Proving Temple's hypothesis for ¹A₁ and ³B₂ in LiH₂³⁺ (isosceles triangle with apex angle 120°, R = 1.25 bohr)

Two electrons move in the continuum around fixed nuclei: H(1) and H(2) are each a distance R from Li, at an angle of 120°, where R = 1.25. In atomic units Ĥ = h₁ + h₂ + 1/r₁₂, with h = −∇²/2 − 1/r_H(1) − 3/r_Li − 1/r_H(2). Energies omit the nuclear repulsion, 2·3/1.25 + 1/2.165 ≈ 5.262. The point group is C2v, with H(1) at (0, 1.08, −0.38), Li at (0, 0, 0.25) and H(2) at (0, −1.08, −0.38). In each of the sectors ¹A₁ (totally symmetric) and ³B₂ (transforming like y), the levels are E₀ ≤ E₁ ≤ …, with each multiplet counted once. How much repulsion must a bound on E₁ keep for Temple's inequality to bound E₀?

Bounds are rounded outwards (lower ones and ρ down, upper ones up). Gaps and widths come from the printed numbers, and the gaps are rounded up.

For a normalized ψ of K symmetrized correlated Gaussians, λ = ⟨Ĥ⟩ is an upper bound and r = (Ĥ − λ)ψ is the residual. If λ < ρ ≤ E₁, then (Ĥ − E₀)(Ĥ − ρ) ≥ 0, which gives Temple's E₀ ≥ λ − ‖r‖²/(ρ − λ). Even with half its kinetic energy, h is certified to stay above −11.1. So with T the electrons' kinetic energy and any s > 0, Ĥ + c ≥ (T + s)/2 for c = 22.2 + s/2. Dividing the product by Ĥ + c discounts the residual's short wavelengths, and gives the weighted bound E₀ ≥ λ − μ(ρ + c)/(ρ − λ) for a certified μ ≥ 2⟨r|(T + s)⁻¹|r⟩. Both norms are rounded up far enough to cover the rounding of λ.

The states of h below −0.6 are counted by the eigenvalues above 1 of its Birman–Schwinger kernel. Expanding that in 1950 Sturmians, with a bound on the rest, shows that eigenvalue number 31 is at most 0.936, so there are only 30: 13×a₁ + 7×b₂ + 7×b₁ + 3×a₂. Gaussian orbitals |i⟩ approximate those, and 6×a₁ + 3×b₂ + 3×b₁ + a₂ more, marked °, allow for correlation. Bounds on their residuals prove h ≥ Σ eᵢ|i⟩⟨i| − 0.6(1 − P), where P projects on all 43. These are the main ones used below, with their radius about the centre of charge, their mean inverse distance from each kind of centre (which shows where they sit) and their e:

orbital | √⟨r²⟩ | ⟨1/r_H(1)⟩ | ⟨1/r_Li⟩ | e
1a₁ | 0.618 | 0.82 | 2.99 | −6.113
1b₂ | 1.36 | 1.02 | 0.90 | −2.860
2a₁ | 1.39 | 0.92 | 1.01 | −2.726
3a₁ | 1.8 | 0.56 | 0.89 | −2.146
4a₁ | 2.2 | 0.62 | 0.55 | −1.487
2b₂ | 2.2 | 0.58 | 0.58 | −1.442
5a₁ | 2.6 | 0.46 | 0.51 | −1.286
3b₂ | 3.0 | 0.45 | 0.46 | −1.273
6a₁ | 2.9 | 0.42 | 0.48 | −1.240
4b₂ | 3.8 | 0.36 | 0.34 | −0.821
5b₂ | 4.2 | 0.31 | 0.31 | −0.790
8b₂° | 2.4 | 0.75 | 0.97 | −0.243
16a₁° | 2.6 | 0.64 | 1.21 | −0.133

Without repulsion a configuration has its bare energy, the sum of its e. A state with an electron outside P is only known to lie above −6.113 − 0.6 = −6.713, a ceiling on every bound from these orbitals. Bazley's projection restores part of the repulsion: by Cauchy–Schwarz, 1/r₁₂ is at least the operator that is (Q r₁₂ Q)⁻¹ on a set Q of configurations and 0 elsewhere, so that replacement lowers every level. A bound is set either by an eigenvalue of the matrix inside Q or by something left outside. Q starts from the lowest two configurations. Each later step adds the lowest one outside if that holds the bound down, and otherwise the one that gains most at that step. The first few give a certificate: with their bare energies D on a diagonal and a rounded matrix M ≥ Q r₁₂ Q, completing squares in D + M⁻¹ − x leaves as many negative ones as there are eigenvalues below x. That is done with the exact M⁻¹ and shown rounded, without terms under 0.0005, and rounding M and x can leave it a little below the table's row for the same configurations. The conclusions use each table's last row, and not these short certificates. Each table also shows how far below λ the two bounds on E₀ fall with that ρ, rounded up.

¹A₁ has 19·20/2 (a₁⊗a₁) + 10·11/2 (b₂⊗b₂) + 10·11/2 (b₁⊗b₁) + 4·5/2 (a₂⊗a₂) = 310 configurations. With K = 128 (13 s), λ = −10.5093446, ‖r‖² = 0.385, s = 5, c = 24.7 and μ = 3.58×10⁻⁶.

added to Q | its bare energy | ρ set by | ρ | ρ − λ | Temple gap | weighted gap
nothing |  | 1a₁ 2a₁ | −8.839 | 1.6703446 | 0.231 | 0.0000340
(1a₁)² | −6.113 − 6.113 = −12.226 | 1a₁ 2a₁ | −8.839 | 1.6703446 | 0.231 | 0.0000340
1a₁ 2a₁ | −6.113 − 2.726 = −8.839 | 1a₁ 3a₁ | −8.259 | 2.2503446 | 0.172 | 0.0000262
1a₁ 3a₁ | −6.113 − 2.146 = −8.259 | Q's matrix | −8.101 | 2.4083446 | 0.160 | 0.0000247
1a₁ 6a₁ | −6.113 − 1.240 = −7.353 | Q's matrix | −8.087 | 2.4223446 | 0.159 | 0.0000246
1a₁ 16a₁° | −6.113 − 0.133 = −6.246 | Q's matrix | −8.077 | 2.4323446 | 0.159 | 0.0000245
1a₁ 5a₁ | −6.113 − 1.286 = −7.399 | Q's matrix | −8.065 | 2.4443446 | 0.158 | 0.0000244
all 310 |  | Q's matrix | −7.980 | 2.5293446 | 0.153 | 0.0000237

Dropping the repulsion already gives ρ > λ. For the first three, with x = −8.102:

rows of M | rows of M⁻¹, to four decimals | diagonal of D + M⁻¹ − x
0.732  −0.182  −0.165 | 1.4389  0.1716  0.1338 | −2.6851
−0.182  1.422  0.134 | 0.1716  0.7293  −0.0433 | −0.0077
−0.165  0.134  1.603 | 0.1338  −0.0433  0.6412 | 0.4842

The quadratic form is about −2.685(v₁ − 0.064v₂ − 0.050v₃)² + 0.491(v₃ − 0.071v₂)² + 0.0008v₂². Outside Q nothing is below 1a₁ 4a₁ at −7.600, so E₁ ≥ −8.102, against the table's −8.101.

³B₂ has 19·10 (a₁⊗b₂) + 10·4 (b₁⊗a₂) = 230 configurations. With K = 256 (49 s), λ = −8.2104836, ‖r‖² = 0.238, s = 5, c = 24.7 and μ = 2.57×10⁻⁶.

added to Q | its bare energy | ρ set by | ρ | ρ − λ | Temple gap | weighted gap
nothing |  | 1a₁ 2b₂ | −7.555 | 0.6554836 | 0.364 | 0.0000673
1a₁ 1b₂ | −6.113 − 2.860 = −8.973 | 1a₁ 2b₂ | −7.555 | 0.6554836 | 0.364 | 0.0000673
1a₁ 2b₂ | −6.113 − 1.442 = −7.555 | 1a₁ 3b₂ | −7.386 | 0.8244836 | 0.289 | 0.0000540
1a₁ 3b₂ | −6.113 − 1.273 = −7.386 | Q's matrix | −7.081 | 1.1294836 | 0.211 | 0.0000401
1a₁ 8b₂° | −6.113 − 0.243 = −6.356 | Q's matrix | −7.073 | 1.1374836 | 0.210 | 0.0000399
1a₁ 5b₂ | −6.113 − 0.790 = −6.903 | Q's matrix | −7.065 | 1.1454836 | 0.208 | 0.0000396
1a₁ 4b₂ | −6.113 − 0.821 = −6.934 | Q's matrix | −7.062 | 1.1484836 | 0.208 | 0.0000395
all 230 |  | Q's matrix | −7.052 | 1.1584836 | 0.206 | 0.0000392

Dropping the repulsion already gives ρ > λ. For the first three, with x = −7.082:

rows of M | rows of M⁻¹, to four decimals | diagonal of D + M⁻¹ − x
1.468  −0.111  −0.327 | 0.7015  0.0350  0.0791 | −1.1895
−0.111  2.121  0.046 | 0.0350  0.4734  −0.0036 | 0.0004
−0.327  0.046  2.879 | 0.0791  −0.0036  0.3564 | 0.0524

The quadratic form is about −1.190(v₁ − 0.029v₂ − 0.067v₃)² + 0.0576(v₃ − 0.022v₂)² + 0.0014v₂². Outside Q nothing is below 1a₁ 4b₂ at −6.934, so E₁ ≥ −7.082, against the table's −7.081.

Below, E₀ is enclosed by λ and the smallest gap. Separate Ritz calculations bound E₁ from above. The width of E₀'s enclosure is given relative to the ionization energy (the ion's ground energy, from a separate trial function, less this level's upper bound: −6.112 + 10.509 = 4.397 for ¹A₁, −6.112 + 8.210 = 2.098 for ³B₂).

sector | leading configurations of E₀ → E₁ (uncertified) | E₀ | width | E₁ | E₁ − E₀
¹A₁ | (1a₁)² (96%) → 1a₁ 2a₁ (92%) | [−10.5093683, −10.5093446] | 0.00054% | [−7.98, −7.938] | [2.529, 2.572]
³B₂ | 1a₁ 1b₂ (98%) → 1a₁ 2b₂ (91%) | [−8.2105228, −8.2104836] | 0.0019% | [−7.052, −7.038] | [1.158, 1.173]

The second Ritz value of ψ's Gaussians, −7.889 in ¹A₁ and −6.986 in ³B₂, is above E₁ and would be a false ρ. The lowest triplet is ³B₂, as the same methods give ³A₁ ≥ −8.122, ³B₁ ≥ −7.710 and ³A₂ ≥ −7.004.